The 1sσ level of CH⁶⁺ at R = 0.8 bohr

An electron in ℝ³ has H = −½Δ − 6/r_A − 1/r_B in atomic units, with A and B fixed 0.8 apart. In ξ = (r_A+r_B)/0.8 and η = (r_B−r_A)/0.8, 1sσ has axial angular momentum m = 0, no node in ξ and no node in η. We enclose the 1sσ eigenvalue E.

Bounds are rounded outwards (lower ones down, upper ones up). Gaps and percentages come from the printed numbers, unless stated otherwise.

At R = 0 the level is the 1s state of charge 7, at −49/2. At large R, 1sσ becomes A's n = 1 parabolic state with n₁ = 0, n₂ = 0, at −18. The multipole series −18 − 1/R estimates −19.2500, without proof.

With E = −(25/8)p², 2r_Ar_B(H−E) splits into
X = −∂(ξ²−1)∂ + p²(ξ²−1) − 5.6ξ on ξ > 1 and Y = −∂(1−η²)∂ + p²(1−η²) − 4η on |η| < 1.
Let α be X's lowest eigenvalue, and β Y's lowest. Both grow with p, and they cancel at the p of 1sσ. So any p and λ with α ≥ λ ≥ −β prove E ≥ −(25/8)p², and the reverse inequalities prove the reverse.

For a lower bound take p = 2.49 and λ = −0.75, and put ν = 5.6/2p = 280/249 and x = 4.98(ξ−1). Expand in Laguerre functions, f = e^(−x/2) Σ cₖLₖ(x). X is the diagonal 9.96(k+1/2) − ν(ν−1) − 5.6, plus D†D with D = x d/dx + x/2 − 31/249. D†D is a sum of squares that link neighbouring k. Dropping the squares that reach k ≥ 2 can only lower X + 0.75. It leaves a diagonal tail ≥ 19.9 and this form, exact in the proof and rounded here:
−0.009998c₀² + 9.950c₁² + (0.1245c₀ + c₁)².
Gaussian elimination, here and below on the exact form, gives the pivots 0.00550 (c₀), 8.13 (c₁). Each negative one counts an eigenvalue under λ, and with no negative pivot, α ≥ −0.75.

On series Σ (2l+1)uₗPₗ(η) of Legendre polynomials, Y − 0.75 has the form Σ [(2l+1)(l²+l−4.75)uₗ² + 4(l+1)(uₗ−uₗ₊₁)² + 6.2001(l+1)(l+2)(uₗ−uₗ₊₂)²/(2l+3)]. Dropping the squares that reach l ≥ 6 leaves a tail ≥ 37.25 and this symmetric 6×6 band matrix:
l | diagonal | to l+1 | to l+2 | pivot
0 | 3.383 | −4 | −4.133 | 3.38
1 | 11.19 | −8 | −7.440 | 6.46
2 | 41.01 | −12 | −10.63 | 10.3
3 | 99.97 | −16 | −13.78 | 21.2
4 | 183.9 | −20 | – | 82.3
5 | 311.5 | – | – | 274
With no negative pivot, β ≥ 0.75 and E ≥ −(25/8)(2.49)² ≥ −19.38.

For an upper bound keep every square, but set the coefficients with k ≥ 2 or l ≥ 6 to zero, which can only raise α and β. At p = 2.47, λ = −0.75 and ν = 280/247, X + 0.75 gives
−0.06145c₀² + 9.819c₁² + (0.1336c₀ + c₁)² + (−0.8664c₁)²,
which is about −0.044 at (c₀, c₁) = (1, 0), so α < −0.75. Y − 0.75 gives Σ [(2l+1)(l²+l−4.75)uₗ² + 4(l+1)(uₗ−uₗ₊₁)² + 6.1009(l+1)(l+2)(uₗ−uₗ₊₂)²/(2l+3)], which is about −8.1 at (u₀, u₁, u₂, u₃, u₄, u₅) = (50, 29, 12, 4, 1, 0). So β < 0.75 and E < −19.06.

Keeping N Laguerre and L Legendre terms, and tuning p, gives these bounds on E. The spreads are the distances between the two bounds on α, and on β, at the true p.
N | L | α spread | β spread | lower | upper | gap/(−E) | time
0 | 0 | – | – | −68.5 | none | – | 5 ms
2 | 2 | 0.0001 | 5 | −49.7 | −15.7 | 177% | 6 ms
2 | 4 | 0.0001 | 0.4 | −21.0 | −19.1 | 9.9% | 6 ms
2 | 6 | 0.0001 | 0.003 | −19.267 | −19.254 | 0.068% | 8 ms
2 | 8 | 0.0001 | 6×10⁻⁶ | −19.25494 | −19.25454 | 0.0021% | 7 ms
3 | 8 | 2×10⁻⁶ | 6×10⁻⁶ | −19.254624 | −19.254593 | 0.00016% | 5 ms
4 | 10 | 8×10⁻⁸ | 4×10⁻⁹ | −19.25459585 | −19.25459554 | 1.6×10⁻⁶% | 6 ms
The first row, with no squares, solves 2p + 2.8/p − 7.84/p² = 9.6. With long cuts but one whole group of squares omitted, the bound is −39.4 without p²(1−η²) (105% too low), −23.8 without 4(1−η) (24% too low) and −19.310 without D†D (0.29% too low). The estimate −19.2500 was 0.024% too high.

Uncertified, the eigenfunctions of X and Y for 1sσ have ⟨ξ⟩ = 1.206, ⟨ξ²⟩ = 1.497, ⟨η⟩ = 0.787 and ⟨η²⟩ = 0.666. So ⟨1/r_A⟩ = (5/2)(1.206 + 0.787)/(1.497 − 0.666) = 6.00, ⟨1/r_B⟩ = (5/2)(1.206 − 0.787)/(1.497 − 0.666) = 1.26. Their unrounded values give ⟨−½Δ⟩ = 18.0 and, by the virial theorem, dE/dR = 1.6.

Changing the number of η nodes from 0, cuts that reach a gap of 0.01% before rounding give:
level | ξ, η nodes | p | N | L | E
1sσ | 0, 0 | 2.5 | 2 | 7 | [−19.256, −19.254]
2pσ | 0, 1 | 1.4 | 2 | 7 | [−6.3176, −6.3174]
3dσ | 0, 2 | 0.96 | 3 | 7 | [−2.8991, −2.8990]
4fσ | 0, 3 | 0.70 | 4 | 7 | [−1.5515, −1.5513]
5gσ | 0, 4 | 0.56 | 5 | 8 | [−0.98445, −0.98443]